Five strictly correlated electrons in a Gaussian dot with a Gaussian core

In the continuous plane, five electrons have a density ρ that is the sum of a part ∝ exp(−r²), holding 2, and a part ∝ exp(−r²/4), holding 3. Pairs at distance d repel with w = 1/d. V is the least mean repulsion of any plan, a joint distribution of the 5 positions with density ρ.

Bounds on V and on integrals are rounded outwards (lower ones down, upper ones up), and percentages come from the printed numbers unless stated otherwise. The tangent's constant term is rounded down.

For a closed-form bound, project each position stereographically to a unit vector X in three dimensions, with r = 1.1 on the equator. Then 1/d = cc′/|X − X′| for c² = 2.2/(1.21 + r²). By its tangent in |X − X′|² near 1.6², 1/|X − X′| is at least 0.6933 + 0.2441 X·X′. The pair sums are squares of Σc and ΣcX less self-terms, and a mean square is at least the squared mean. With ∫ρc ≥ 4.442, ∫ρc² ≤ 4.310 and |∫ρcX| ≥ 0.46, this gives V ≥ ½[0.6933(4.442² − 4.310) + 0.2441(0.46² − 4.310)] ≥ 4.84.

Upper bounds. The mean number N(r) within r is 1, 2, … at r = 0.654, 1.03, 1.46, 2.12. Cut ρ into 2000 thin annuli of equal weight, deal them into 400 equally likely configurations, optimize each one's angles and rotate it at random. Placing electrons at N(r) = t, 1 + t, 2 + t, … for 0 < t < 1 gives V ≤ 5.0313, the zigzag t, 2 − t, 2 + t, 4 − t, 4 + t gives 4.9574, and annealing the deal gives 4.9478 (4 s).

Lower bounds. Suppose w ≥ g = u(r) + u(r′) + Σ_{l≤L} K_l(r, r′) cos lθ at all radii and mutual angles θ, where each kernel K_l is positive semidefinite. Summed over all pairs and self-pairs, its term is a sum of squared multipole moments, which average at least those of ρ (zero for l > 0). So V ≥ 4∫ρu + ½∬ρρK₀ − ½Σ∫ρK_l(r, r). A semidefinite program finds g in 18 radial splines, and interval arithmetic checks it everywhere, lowering it slightly where needed. Gaps to the best plan are relative to its repulsion:
L | unknowns | V ≥ | gap | time | g at r = r′ = 1.2
0 | 171 | 4.1313 | 17% | 4 s | 0.417
1 | 342 | 4.8517 | 1.9% | 5 s | 0.578 + 0.203 cos θ
2 | 513 | 4.9415 | 0.13% | 6 s | 0.647 + 0.288 cos θ + 0.058 cos 2θ
3 | 684 | no gain | 0.13% | 6 s | 0.647 + 0.288 cos θ + 0.058 cos 2θ
4 | 855 | 4.9416 | 0.13% | 6 s | 0.647 + 0.288 cos θ + 0.058 cos 2θ
Terms of g under 0.0005 in size are left out.

So 4.9416 ≤ V ≤ 4.9478. What follows is uncertified. In the best plan, multipole fluctuations account for 4% of the unrounded gap (l = 0), 33% (l = 1), 9% (l = 2) and 3% (l = 4). The rest is any other l, w − g on the plan's pairs, and discretization.

The bound's derivative approximates the Kantorovich potential v = δV/δρ; a trap −v would balance the repulsion. The last three columns are averages over the best plan, for an electron at r and for the count within r:
r | N(r) | ρ | v − v(3.3) | r² × outward force | distance to nearest neighbour | count's variance
0.27 | 0.19 | 0.83 | 2.15 | 0.04 | 1.3 | 0.16
0.49 | 0.60 | 0.73 | 2.00 | 0.20 | 1.3 | 0.24
0.68 | 1.07 | 0.61 | 1.82 | 0.47 | 1.2 | 0.06
0.86 | 1.55 | 0.50 | 1.64 | 0.80 | 1.3 | 0.32
1 | 1.93 | 0.42 | 1.49 | 1.07 | 1.3 | 0.39
1.2 | 2.43 | 0.32 | 1.28 | 1.46 | 1.4 | 0.37
1.4 | 2.88 | 0.24 | 1.09 | 1.81 | 1.5 | 0.13
1.7 | 3.43 | 0.15 | 0.831 | 2.27 | 1.7 | 0.30
2.1 | 3.98 | 0.087 | 0.548 | 2.75 | 1.9 | 0.32
2.5 | 4.37 | 0.051 | 0.323 | 3.09 | 2.2 | 0.27
3.3 | 4.80 | 0.016 | 0 | 3.51 | 2.9 | 0.16

How closely the rounded series for g follow w at r = r′ = 1.2:
θ | w | L = 1 | L = 2 | L = 4
15° | 3.192 | 0.774 | 0.975 | 0.975
30° | 1.610 | 0.754 | 0.925 | 0.925
45° | 1.089 | 0.722 | 0.851 | 0.851
60° | 0.833 | 0.680 | 0.762 | 0.762
75° | 0.684 | 0.631 | 0.671 | 0.671
90° | 0.589 | 0.578 | 0.589 | 0.589
105° | 0.525 | 0.525 | 0.522 | 0.522
120° | 0.481 | 0.477 | 0.474 | 0.474
150° | 0.431 | 0.402 | 0.427 | 0.427
180° | 0.417 | 0.375 | 0.417 | 0.417

Each program's dual is a relaxed pair distribution. In any plan 5 + 2⟨Σ_{i<j} cos lθ⟩ is a mean square, but these distributions need to keep it nonnegative only for l ≤ L:
l | L = 1 | L = 2 | L = 4 | plan
1 | 0.5 | 0.5 | 0.5 | 0.7
2 | −7 | 1.2 | 1.2 | 0.6
3 | 16 | 1.7 | 1.5 | 1.1
4 | 10 | 16 | 15 | 15
5 | −0.8 | 0.6 | −0.5 | 2.2
6 | 5 | 8 | 7 | 4

Some of the plan's configurations, as radii and angles from the outermost, with their repulsion before rounding:
2.0 at 0°, 1.5 at 92°, 1.5 at 269°, 1.1 at 180°, 0.19 at 5°: repulsion 5.18
2.4 at 0°, 1.8 at 99°, 1.2 at 275°, 0.94 at 183°, 0.34 at 28°: repulsion 5.04
2.4 at 0°, 2.3 at 110°, 0.97 at 283°, 0.93 at 187°, 0.44 at 53°: repulsion 4.96
3.3 at 0°, 1.8 at 110°, 1.1 at 282°, 0.74 at 187°, 0.53 at 30°: repulsion 4.83
3.1 at 0°, 2.1 at 124°, 0.96 at 293°, 0.74 at 193°, 0.62 at 51°: repulsion 4.79